Four protons and four neutrons in the 0h11/2 shell with pairing and a quadrupole force: bounds on the lowest T = 0 level

Four protons and four neutrons occupy one j = 11/2 orbit, a finite basis of 24 states. In MeV,
H = −5 n₀ − 0.92 n₁ − 0.76 n₂ − 0.53 n₃ − 0.27 n₄ + 0.01 n₅ + 0.26 n₆ + 0.44 n₇ + 0.51 n₈ + 0.4 n₉ + 0.05 n₁₀ − 0.6 n₁₁,
where n_J counts the pairs of angular momentum J = 0, …, 11 (isospin 1 for even J, 0 for odd). The pair energies are those of a quadrupole–quadrupole attraction, rounded, with a further 4 MeV of attraction for J = 0. Bound E, the lowest of the 3,199 levels with isospin T = 0 and any total spin I.

Bounds are rounded outwards (lower ones down, upper ones up), and the certificate's collected terms down. Gaps and percentages come from the printed numbers.

⟨H⟩ depends only on the mean n_J ≥ 0, so minimizing it under any conditions that every state obeys bounds E from below. There are 8·7/2 = 28 pairs, so E ≥ 28·(−5) = −140. Written as a sum over pairs, T² fixes Y = n₀ + n₂ + n₄ + n₆ + n₈ + n₁₀ at T(T + 1)/2 + 3·8·6/8 = 18. These sum rules give −99.20, at n₀ = 18 and n₁ = 10.

The square of the rank-k multipole operator (k = 1, …, 11) can't be negative. Recoupled into pairs, it is G_k = 8 + 2 Σ R_k(J) n_J ≥ 0, with R_k(J) = −12(−1)^J{11/2 11/2 J; 11/2 11/2 k} (a 6j symbol). The isovector one (k ≥ 1) is G′_k = 24 + 2 (Σ_(J even) − 3 Σ_(J odd)) R_k(J) n_J ≥ 0. The SO(5) quasi-spin Casimir gives n₀ = [(8 − v)(22 − v)/4 + t(t + 1)]/12 at seniority v and reduced isospin t. State counting allows (v, t) = (0, 0), (2, 1), (4, 2), (4, 0), (6, 1) and (8, 0), with n₀ = 11/3, 8/3, 2, 3/2, 5/6 and 0, so n₀ ≤ 11/3.

Of these 23 inequalities the minimum violates nine. Each step imposes the violated one that raises the bound most. Only the closest runners-up are named, and bounds come from the unrounded minima.
1. Imposing n₀ ≤ 11/3 gives E ≥ −38.43, at n₀ = 11/3, n₁ = 10 and n₂ = 43/3. In its place, G₃ (which was −45) would give −58.49, G₅ (which was −40) would give −61.56 and G₇ (which was −32) would give −62.60.
2. G₃ = 8 − (6006 n₀ + 4998 n₁ + 3198 n₂ + 1006 n₃ − 1058 n₄ − 2450 n₅ − 2730 n₆ − 1722 n₇ + 294 n₈ + 2358 n₉ + 2574 n₁₀ − 2178 n₁₁)/3003 is −31.2 there. Imposing G₃ ≥ 0 gives E ≥ −32.69, at n₀ = 11/3, n₂ ≈ 9.15, n₄ ≈ 5.18 and n₁₁ = 10. In its place, G₁ (which was −45) would give −32.82, G′₁₁ (which was −51) would give −34.85 and G₅ (which was −11) would give −36.31.
3. G′₁ = 24 − (286 n₀ − 834 n₁ + 262 n₂ − 714 n₃ + 206 n₄ − 498 n₅ + 118 n₆ − 186 n₇ − 2 n₈ + 222 n₉ − 154 n₁₀ + 726 n₁₁)/143 is −58.3 there. Imposing G′₁ ≥ 0 gives E ≥ −30.23, at n₀ = 11/3, n₂ ≈ 4.94, n₃ ≈ 5.63, n₄ ≈ 9.39 and n₁₁ ≈ 4.37. In its place, G₁₁ (which was −12) would give −30.70.
4. G₁ = 8 − (286 n₀ + 278 n₁ + 262 n₂ + 238 n₃ + 206 n₄ + 166 n₅ + 118 n₆ + 62 n₇ − 2 n₈ − 74 n₉ − 154 n₁₀ − 242 n₁₁)/143 is −23.9 there. Imposing G₁ ≥ 0 gives E ≥ −26.29, at n₀ = 11/3, n₁ ≈ 0.9745, n₃ ≈ 2.794, n₄ ≈ 7.985, n₁₀ ≈ 6.348 and n₁₁ ≈ 6.231. In its place, G′₁₁ (which was −5.0) would give −28.82.
5. G₇ = 8 − (461890 n₀ + 100130 n₁ − 204782 n₂ − 132430 n₃ + 127585 n₄ + 135185 n₅ − 114855 n₆ − 107031 n₇ + 182055 n₈ − 102985 n₉ + 27775 n₁₀ − 3025 n₁₁)/230945 is −3.25 there. Imposing G₇ ≥ 0 gives E ≥ −26.10, at n₀ = 11/3, n₂ ≈ 1.08, n₃ = 77/20, n₄ ≈ 6.26, n₆ ≈ 0.622, n₁₀ ≈ 6.36 and n₁₁ = 123/20. In its place, G₉ (which was −1.9) would give −26.11.
6. G₉ = 8 − (646646 n₀ − 167314 n₁ − 260338 n₂ + 253878 n₃ + 35853 n₄ − 249375 n₅ + 250705 n₆ − 144179 n₇ + 53767 n₈ − 12973 n₉ + 1859 n₁₀ − 121 n₁₁)/323323 is −2.70 there. Imposing G₉ ≥ 0 gives E ≥ −25.70, at n₀ = 11/3, n₂ ≈ 1.976, n₃ ≈ 2.704, n₄ ≈ 5.148, n₅ ≈ 1.348, n₆ ≈ 0.7336, n₁₀ ≈ 6.476 and n₁₁ ≈ 5.948. In its place, G₁₁ (which was −0.15) would give −26.08.
7. G₁₁ = 8 − (1352078 n₀ − 1144066 n₁ + 817190 n₂ − 490314 n₃ + 245157 n₄ − 100947 n₅ + 33649 n₆ − 8855 n₇ + 1771 n₈ − 253 n₉ + 23 n₁₀ − n₁₁)/676039 is −1.46 there. Imposing G₁₁ ≥ 0 gives E ≥ −25.54, at n₀ = 11/3, n₁ = 1, n₂ ≈ 1.75, n₃ ≈ 1.79, n₄ ≈ 4.46, n₅ ≈ 1.15, n₆ ≈ 1.99, n₁₀ ≈ 6.13 and n₁₁ ≈ 6.06. In its place, G′₃ (which was −2.0) would give −25.65.
Now all 23 hold. For a certificate, subtract the conditions with rounded multipliers, collect terms, and give all 28 pairs the lowest coefficient:
H ≥ H − 2.615 (11/3 − n₀) − 0.4873 G₃ − 0.1202 G′₁ − 0.1891 G₁ − 0.1601 G₇ − 0.2024 G₉ − 0.1111 G₁₁ − 0.8206 (Y − 18)
≥ −6.9024 − 0.6652 n₀ − 0.6658 n₁ − 0.6657 n₂ − 0.6657 n₃ − 0.6656 n₄ − 0.6657 n₅ − 0.6656 n₆ − 0.0797 n₇ − 0.1071 n₈ + 0.7918 n₉ − 0.6656 n₁₀ − 0.6654 n₁₁
≥ −6.9024 − 28·0.6658 ≥ −25.55. The unrounded certificate, which isn't printed, proves the stronger −25.54.
Leaving out one group at a time, the linear program falls to −28.57 without the odd-rank G_k and to −26.92 without the G′_k, and can spare seniority or the even-rank G_k.

Trial states in this sector bound E from above. The one of seniority 0, with n_J ≈ 3.67, 0.38, 1.10, 0.90, 1.98, 1.41, 2.87, 1.92, 3.75, 2.44, 4.63, 2.95, gives E ≤ −17.58. The best T = 0 vector in 11,483 determinants (0.2 s), with n_J ≈ 3.34, 0.61, 1.46, 1.14, 3.24, 1.31, 2.51, 1.30, 2.14, 1.72, 5.30, 3.93, gives E ≤ −18.93. The best vector's excess of 6.62 MeV over −25.55 comes from the certificate's terms (multiplier times value in the unrounded state), led by 1.4576·1.72 for n₉ (38%), 0.5587·2.14 for n₈ (18%), 2.615·0.325 for (11/3 − n₀) (13%), 0.1202·6.54 for G′₁ (12%) and 0.5861·1.30 for n₇ (12%).

For O of the form a†a†a† (T1) or a†a†a (T2), the three-body terms of O†O + OO† ≥ 0 cancel, which leaves 61 matrix conditions on the n_J, of size ≤ 12. Step 7 violates 24, above all T2 at rank 7/2 and isospin 1/2. That one implies −34 n₀ − 53 n₁ + 50 n₂ + n₃ + 19 n₄ + 5 n₅ + 10 n₆ + 44 n₇ − 4 n₈ + 77 n₉ − 6 n₁₀ − 24 n₁₁ ≥ 0, where step 7 has −160, and this cut alone gives −23.00. With all 61, a minimum (uncertified) has n_J ≈ 3.24, 0.66, 1.56, 1.23, 3.71, 1.30, 2.36, 1.12, 1.50, 1.51, 5.63, 4.18.
conditions | E ≥ | gap | time
sum rules | −99.20 | 430% | <1 ms
linear program | −25.54 | 35% | 3 ms
+ T1 | −25.54 | 35% | 30 ms
+ T2 | −19.36 | 2.3% | 90 ms
Gaps to the upper bound are shares of the 18.68 MeV of binding below −0.25, the mean energy of all T = 0 states. So −19.36 ≤ E ≤ −18.93 MeV, with the lower bound from the T2 row, whose own certificate isn't printed.

Adding ⟨H⟩ ≤ −18.93 and extremizing each n_J encloses its mean in the true lowest state.
J | linear program | + T1, T2
0 | 1.80 to 3.67 | 2.74 to 3.56
1 | 0.00 to 3.06 | 0.40 to 0.97
2 | 0.00 to 5.38 | 0.94 to 2.33
3 | 0.00 to 4.91 | 0.82 to 1.70
4 | 0.00 to 9.48 | 2.44 to 4.94
5 | 0.00 to 4.35 | 0.87 to 1.80
6 | 0.00 to 5.59 | 1.87 to 2.92
7 | 0.00 to 5.14 | 0.51 to 1.83
8 | 0.00 to 8.31 | 0.50 to 2.94
9 | 0.00 to 4.26 | 0.96 to 2.15
10 | 1.58 to 10.38 | 4.82 to 6.17
11 | 2.35 to 6.89 | 3.48 to 4.82
An average state of this isospin has n₀ = 3/11, so the lowest one has at least 10.0 times as many J = 0 pairs.